Density-matrix bounds for quartet AlGe as its bond stretches, (7e, 8o)

The bond length is set to r = 2.1, 2.47, 3, 3.6, 4.2, 4.9 and 6.2 Å. At each point H is the Coulomb Hamiltonian of 7 electrons in the 8 natural orbitals of a ⁴A₂ CASSCF/cc-pVDZ solution, with 19 inner orbitals (10 a₁, 1 a₂, 4 b₁, 4 b₂) kept full. This finite model is defined by its integrals in double precision, and its lower bounds say nothing about the continuum.

Orbitals at 2.47 Å (C2v labels; main atomic weights):
1 (a₁): σ; Ge 4s 71%, Al 3s 17%
2 (a₁): nonbonding σ; Al 3s 64%, Ge 4p 17%
3 (a₁): σ; Ge 4p 50%, Al 3p 36%
4 (b₁), 5 (b₂): π; Ge 4p 74%, Al 3p 25%
6 (b₁), 7 (b₂): π*; Al 3p 73%, Ge 4p 25%
8 (a₁): σ*; Al 3p 44%, Ge 4p 30%

E(r) is H's lowest quartet eigenvalue, in millihartree (mEh) from −2317.214 hartree. The correlation energy will mean its depth below Φ, the high-spin determinant of these orbitals with most weight in that state. How do the lower bounds hold up along this path, and what do they prove about its shape?

Energy bounds are rounded outwards (lower ones down, upper ones up). The gaps and percentages that follow come from the printed numbers, and are rounded up where marked ≤.

⟨H⟩ is linear in the one- and two-electron density matrices (the moments), so its minimum under conditions that every state obeys is a lower bound, here certified in interval arithmetic. The minimizing moments are called the optimum. With annihilators a, occupations n = a†a and their total N, ⟨B†B⟩ ≥ 0 for any linear combination B of monomials aa (D), a†a† (Q) or a†a (G). For aaa (T1) or a†aa (T2), the three-electron terms cancel in ⟨B†B + BB†⟩ ≥ 0. With S_z = S = 3/2, the sum rules are ⟨X(N↑ − 5)⟩ = ⟨X(N↓ − 2)⟩ = ⟨XS₊⟩ = 0 for X = 1 or a†a.

Full CI gives the trial state Ψ (⁴A₂), which is numerically exact, so the gaps below are the lower bounds' own slack.
r | natural occupations | weight of Φ | correlation energy | E ≤
2.1 Å | 1.98 1.91 1.02 0.99 0.99 0.04 0.04 0.02 | 0.92 | 50.5 | −15.792
2.47 Å | 1.98 1.91 1.01 0.99 0.99 0.05 0.05 0.03 | 0.91 | 52.6 | −52.352
3 Å | 1.98 1.91 0.99 0.99 0.99 0.06 0.06 0.04 | 0.91 | 50.2 | −37.241
3.6 Å | 1.97 1.91 0.98 0.98 0.97 0.06 0.06 0.06 | 0.90 | 47.7 | −8.699
4.2 Å | 1.97 1.91 1.00 1.00 0.99 0.05 0.05 0.03 | 0.93 | 38.3 | 8.765
4.9 Å | 1.97 1.91 1.00 1.00 1.00 0.05 0.05 0.03 | 0.94 | 37.5 | 15.372
6.2 Å | 1.97 1.91 1.00 1.00 1.00 0.04 0.04 0.03 | 0.94 | 37.4 | 18.218

Lower bounds, with each gap as a share of the correlation energy:
r | DQ | DQG | DQG+T1 | DQG+T1+T2
2.1 Å | −232 (428%) | −22.83 (14%) | −19.33 (7.0%) | −15.994 (0.40%)
2.47 Å | −340 (547%) | −59.95 (14%) | −56.31 (7.5%) | −52.629 (0.53%)
3 Å | −437 (796%) | −45.29 (16%) | −41.13 (7.7%) | −37.597 (0.71%)
3.6 Å | −527 (1087%) | −15.96 (15%) | −11.75 (6.4%) | −8.920 (0.46%)
4.2 Å | −604 (1600%) | 6.798 (5.1%) | 8.182 (1.5%) | 8.738 (0.070%)
4.9 Å | −679 (1852%) | 14.718 (1.7%) | 15.257 (0.31%) | 15.367 (0.013%)
6.2 Å | −771 (2110%) | 17.930 (0.77%) | 18.204 (0.037%) | 18.217 (≤ 0.0027%)
mean seconds | 0.3 | 0.6 | 1.2 | 7.9

Next is the DQG optimum, uncertified. An eigenvalue is the least value of a condition's mean square over B with coefficients of norm 1 (– if above −10⁻⁵).
r | DQG gap | largest difference from Ψ's occupations | T1 eigenvalue | T2 eigenvalue | gap closed by T1
2.1 Å | 7.038 | 0.026 | −0.014 | −0.016 | 50%
2.47 Å | 7.598 | 0.025 | −0.014 | −0.018 | 48%
3 Å | 8.049 | 0.028 | −0.014 | −0.022 | 52%
3.6 Å | 7.261 | 0.035 | −0.018 | −0.028 | 58%
4.2 Å | 1.967 | 0.013 | −0.0041 | −0.0085 | 70%
4.9 Å | 0.654 | 0.0048 | −0.0024 | −0.0055 | 82%
6.2 Å | 0.288 | 0.0059 | −0.0020 | −0.0089 | 95%

At 2.47 Å, Ψ has the leading weights |22111000⟩ 0.911, |21201100⟩ 0.011, |21210010⟩ 0.011 (digits are occupations of that point's natural orbitals, in order). The DQG optimum violates T1, for example on orbitals 2 [nonbonding σ], 4, 5 [π] and 6, 7 [π*]. Take B₁ = a₅↑a₄↑a₂↑ and B₂ = a₇↑a₆↑a₂↑ (braces are anticommutators).
rounded mean of | Ψ | DQG
{B₁†, B₁} = n₂↑n₄↑n₅↑ + (1−n₂↑)(1−n₄↑)(1−n₅↑) = 1 − n₂↑ − n₄↑ − n₅↑ + n₂↑n₄↑ + n₂↑n₅↑ + n₄↑n₅↑ | 0.933 | 0.927
{B₂†, B₂} = n₂↑n₆↑n₇↑ + (1−n₂↑)(1−n₆↑)(1−n₇↑) | 0.009 | −0.001
{B₁†, B₂} = [n₂↑ + (1−n₂↑)]a†₄↑a†₅↑a₇↑a₆↑ = a†₄↑a†₅↑a₇↑a₆↑ | −0.063 | −0.074
The last column's −0.001 for B₂ is already impossible, and the cross term makes it worse. For B = B₁ + 8B₂, ⟨B†B + BB†⟩ = 0.927 − 64×0.001 − 16×0.074 = −0.321, against 0.501 in Ψ. Alone, this 2×2 block gives E ≥ −59.86, closing 1.2% of the gap.

That optimum also violates T2, for example on orbitals 4, 5 [π] and 6, 7 [π*]. Take B₁ = a†₅↓a₅↑a₄↑ and B₂ = a†₅↓a₇↑a₆↑.
rounded mean of | Ψ | DQG
{B₁†, B₁} = n₄↑n₅↑(1−n₅↓) + (1−n₄↑)(1−n₅↑)n₅↓ = n₅↓ + n₄↑n₅↑ − n₄↑n₅↓ − n₅↑n₅↓ | 0.9543 | 0.9442
{B₂†, B₂} = (1−n₅↓)n₆↑n₇↑ + n₅↓(1−n₆↑)(1−n₇↑) | 0.0071 | 0.0023
{B₁†, B₂} = [(1−n₅↓) + n₅↓]a†₄↑a†₅↑a₇↑a₆↑ = a†₄↑a†₅↑a₇↑a₆↑ | −0.0627 | −0.0736
In the last column the cross term's size exceeds the Cauchy–Schwarz limit √(0.9442×0.0023) = 0.0466. For B = B₁ + 9B₂, ⟨B†B + BB†⟩ = 0.9442 + 81×0.0023 − 18×0.0736 = −0.1943, against 0.4008 in Ψ. Alone, this 2×2 block gains next to nothing.

At 3 Å, where the DQG gap is largest in mEh, Ψ has the leading weights |22111000⟩ 0.909, |20111200⟩ 0.013, |20111020⟩ 0.013. The DQG optimum violates T1, for example on orbitals 2 [σ on Al], 4, 5 [π] and 6, 7 [π*]. Take B₁ = a₅↑a₄↑a₂↑ and B₂ = a₇↑a₆↑a₂↑.
rounded mean of | Ψ | DQG
{B₁†, B₁} = n₂↑n₄↑n₅↑ + (1−n₂↑)(1−n₄↑)(1−n₅↑) = 1 − n₂↑ − n₄↑ − n₅↑ + n₂↑n₄↑ + n₂↑n₅↑ + n₄↑n₅↑ | 0.927 | 0.912
{B₂†, B₂} = n₂↑n₆↑n₇↑ + (1−n₂↑)(1−n₆↑)(1−n₇↑) | 0.011 | 0.003
{B₁†, B₂} = [n₂↑ + (1−n₂↑)]a†₄↑a†₅↑a₇↑a₆↑ = a†₄↑a†₅↑a₇↑a₆↑ | −0.061 | −0.087
In the last column the cross term's size exceeds the Cauchy–Schwarz limit √(0.912×0.003) = 0.052. For B = B₁ + 8B₂, ⟨B†B + BB†⟩ = 0.912 + 64×0.003 − 16×0.087 = −0.288, against 0.655 in Ψ. Alone, this 2×2 block gives E ≥ −45.24, closing 0.6% of the gap.

That optimum also violates T2, for example on orbitals 4, 5 [π] and 6, 7 [π*]. Take B₁ = a†₅↓a₅↑a₄↑ and B₂ = a†₅↓a₇↑a₆↑.
rounded mean of | Ψ | DQG
{B₁†, B₁} = n₄↑n₅↑(1−n₅↓) + (1−n₄↑)(1−n₅↑)n₅↓ = n₅↓ + n₄↑n₅↑ − n₄↑n₅↓ − n₅↑n₅↓ | 0.959 | 0.943
{B₂†, B₂} = (1−n₅↓)n₆↑n₇↑ + n₅↓(1−n₆↑)(1−n₇↑) | 0.008 | 0.003
{B₁†, B₂} = [(1−n₅↓) + n₅↓]a†₄↑a†₅↑a₇↑a₆↑ = a†₄↑a†₅↑a₇↑a₆↑ | −0.061 | −0.087
In the last column the cross term's size exceeds the Cauchy–Schwarz limit √(0.943×0.003) = 0.053. For B = B₁ + 8B₂, ⟨B†B + BB†⟩ = 0.943 + 64×0.003 − 16×0.087 = −0.257, against 0.495 in Ψ. Alone, this 2×2 block gives E ≥ −45.27, closing 0.2% of the gap.

At 6.2 Å, Ψ has the leading weights |22111000⟩ 0.939, |20111200⟩ 0.021, |20111020⟩ 0.021. The DQG optimum violates T1, for example on orbitals 2 [Al 3sσ] and 6, 7 [Al 3pπ]. For B = a₇↓a₆↑a₂↑, {B†, B} = n₂↑n₆↑n₇↓ + (1−n₂↑)(1−n₆↑)(1−n₇↓) = 1 − n₂↑ − n₆↑ − n₇↓ + n₂↑n₆↑ + n₂↑n₇↓ + n₆↑n₇↓ has the rounded mean 0.0000 in Ψ, but −0.0014 in that optimum. Alone, this inequality, the better of two tried, gives E ≥ 18.025, closing 33% of the gap.

One point's lower bound and another's upper bound enclose E(6.2 Å) − E(2.47 Å), which the trial energies put at 70.57.
conditions | at least | at most | width over that
DQG | 17.930 − (−52.352) = 70.282 | 18.218 − (−59.95) = 78.168 | 11%
DQG+T1 | 18.204 − (−52.352) = 70.556 | 18.218 − (−56.31) = 74.528 | 5.6%
DQG+T1+T2 | 18.217 − (−52.352) = 70.569 | 18.218 − (−52.629) = 70.847 | 0.39%
DQG proves that 2.47 Å is the lowest of these points in this orbital space, whereas DQ cannot rule out 2.1 Å, 3 Å, 3.6 Å, 4.2 Å, 4.9 Å or 6.2 Å.